Testing second-order perturbation theory for a three-term power-law potential in three dimensions

(a) A particle in three dimensions has H = −∇² + V with V = r²/10 + r/10 − 2/r (ħ²/2m = 1). E₀ is its lowest energy. Let C be the energy through second order in P = r²/10 + r/10. First order is too high and the second-order term is negative, which suggests E₀ ≥ C. Prove or refute this.
(b) As in (a), with V = r²/10 + 2r/3 − 2/r and P = r²/10 + 2r/3.

Bounds are rounded outwards (lower ones down, upper ones up), and in the proof C is rounded towards E₀. Gaps and percentages come from the rounded numbers as printed.

(a) The ground state has no node, so work among radial states. Here ∇²ψ = ψ″ + 2ψ′/r, with weight r².

Without P the state is φ = e^(−r), at energy −1. Averaging over the normalized φ², ⟨rⁿ⁺¹⟩/⟨rⁿ⟩ = (n + 3)/2, so ⟨r⟩ = 3/2, ⟨r²⟩ = 3, ⟨r⁴⟩ = 45/2 and ⟨r⁵⟩ = 315/4. Then the first order is ⟨r²/10 + r/10⟩ = 3/10 + 3/20 = 9/20. The correction gφ solves −∇²g + 2g′ = −r²/10 − r/10 + 9/20, and matching powers gives g = −r³/60 − 3r²/40. The second order is
  ⟨g(P − 9/20)⟩ = ⟨−r⁵/600 − 11r⁴/1200 + 27r²/800⟩ = −21/160 − 33/160 + 81/800 = −189/800
so C = −1 + 9/20 − 189/800 = −629/800 < −0.7862.

For real W(r), integrating ‖ψ′ + Wψ‖² by parts gives H = A†A + U, with A = d/dr + W and U = V + div W − W², where div W = W′ + 2W/r (it is enough to treat ψ that vanish near r = 0). As A†A ≥ 0, E₀ ≥ inf U, and a number lies under U if the difference can be written with no negative term. With W = br + a, U = (1/10 − b²)r² + (1/10 − 2ab)r + 3b − a² + (2a − 2)/r, and inf U is largest near a = 1.00 and b = 0.148. For W = r/6 + 1,
  div W = 1/2 + 2/r and W² = r²/36 + r/3 + 1
  U = 13r²/180 − 7r/30 − 1/2
  U + 25/36 = 13r²/180 − 7r/30 + 7/36 = (7/100)(r − 5/3)² + r²/450 ≥ 0
so E₀ ≥ −25/36 > −0.6945. That exceeds C, so the claim is true here.

Upper bound. The mean energy of any trial state is at least E₀. The state ψ = e^(−ar) has ⟨rⁿ⁺¹⟩/⟨rⁿ⟩ = (n + 3)/(2a), and kinetic energy a². So ⟨H⟩ = a² + 3/(10a²) + 3/(20a) − 2a, which has a minimum near a = 1.22, and a = 5/4 gives E₀ ≤ 25/16 + 24/125 + 3/25 − 5/2 = −1251/2000 = −0.6255.

A more flexible state does better. Take ψ = (1 + r)φ with φ = e^(−5r/3), so that ψ′/φ = −5r/3 − 2/3. Averaging over the normalized φ², ⟨rⁿ⁺¹⟩/⟨rⁿ⟩ = 3(n + 3)/10, so ⟨1/r⟩ = 5/3, ⟨r⟩ = 9/10, ⟨r²⟩ = 27/25, ⟨r³⟩ = 81/50 and ⟨r⁴⟩ = 729/250. Then
  norm = ⟨r² + 2r + 1⟩ = 27/25 + 9/5 + 1 = 97/25
  kinetic = ⟨25r²/9 + 20r/9 + 4/9⟩ = 3 + 2 + 4/9 = 49/9
  potential = ⟨r⁴/10 + 3r³/10 + 3r²/10 − 19r/10 − 4 − 2/r⟩ = 729/2500 + 243/500 + 81/250 − 171/100 − 4 − 10/3 = −59563/7500
and E₀ ≤ (49/9 − 59563/7500)/(97/25) < −0.6436.

So −0.6945 ≤ E₀ ≤ −0.6436, a gap of 3.6% of the kinetic energy (1.43). Numerically (uncertified) E₀ ≈ −0.64726. On the same scale the lower bound misses it by 3.3%, and the upper bounds −0.6255 and −0.6436 by 1.5% and 0.26%. C = −0.78625 lies below the numerical E₀ by 9.7% of that scale.

(b) Without P the state is φ = e^(−r), at energy −1. Averaging over the normalized φ², ⟨rⁿ⁺¹⟩/⟨rⁿ⟩ = (n + 3)/2, so ⟨r⟩ = 3/2, ⟨r²⟩ = 3, ⟨r³⟩ = 15/2, ⟨r⁴⟩ = 45/2 and ⟨r⁵⟩ = 315/4. Then the first order is ⟨r²/10 + 2r/3⟩ = 3/10 + 1. The correction gφ solves −∇²g + 2g′ = −r²/10 − 2r/3 + 13/10, and matching powers gives g = −r³/60 − 13r²/60. The second order is
  ⟨g(P − 13/10)⟩ = ⟨−r⁵/600 − 59r⁴/1800 − 221r³/1800 + 169r²/600⟩ = −21/160 − 59/80 − 221/240 + 169/200 = −2267/2400
so C = −1 + 13/10 − 2267/2400 = −1547/2400 < −0.64.

With W = a, U = r²/10 + 2r/3 − a² + (2a − 2)/r, and inf U is largest near a = 1.26. For W = 4/3,
  div W = 8/(3r) and W² = 16/9
  U = r²/10 + 2r/3 − 16/9 + 2/(3r)
  r(U + 4/9) = r³/10 + 2r²/3 − 4r/3 + 2/3 = (2/3)(r − 1)² + r³/10 ≥ 0
so E₀ ≥ −4/9 > −0.45. That exceeds C, so the claim is true here.

Upper bound. The state ψ = e^(−ar) has ⟨rⁿ⁺¹⟩/⟨rⁿ⟩ = (n + 3)/(2a), and kinetic energy a². So ⟨H⟩ = a² + 3/(10a²) + 1/a − 2a, which has a minimum near a = 1.38, and a = 4/3 gives E₀ ≤ 16/9 + 27/160 + 3/4 − 8/3 = 43/1440 < 0.03.

A more flexible state does better. Take ψ = (1 + 4r/3)φ with φ = e^(−2r), so that ψ′/φ = −8r/3 − 2/3. Averaging over the normalized φ², ⟨rⁿ⁺¹⟩/⟨rⁿ⟩ = (n + 3)/4, so ⟨1/r⟩ = 2, ⟨r⟩ = 3/4, ⟨r²⟩ = 3/4, ⟨r³⟩ = 15/16 and ⟨r⁴⟩ = 45/32. Then
  norm = ⟨16r²/9 + 8r/3 + 1⟩ = 4/3 + 2 + 1 = 13/3
  kinetic = ⟨64r²/9 + 32r/9 + 4/9⟩ = 16/3 + 8/3 + 4/9 = 76/9
  potential = ⟨8r⁴/45 + 196r³/135 + 169r²/90 − 26r/9 − 16/3 − 2/r⟩ = 1/4 + 49/36 + 169/120 − 13/6 − 16/3 − 4 = −3053/360
and E₀ ≤ (76/9 − 3053/360)/(13/3) = −1/120 < −0.008.

So −0.45 ≤ E₀ ≤ −0.008, a gap of 24% of the kinetic energy (1.83). Numerically (uncertified) E₀ ≈ −0.015. On the same scale the lower bound misses it by 24%, and the upper bounds 0.03 and −0.008 by 2.5% and 0.38%. C ≈ −0.645 lies below the numerical E₀ by 34% of that scale.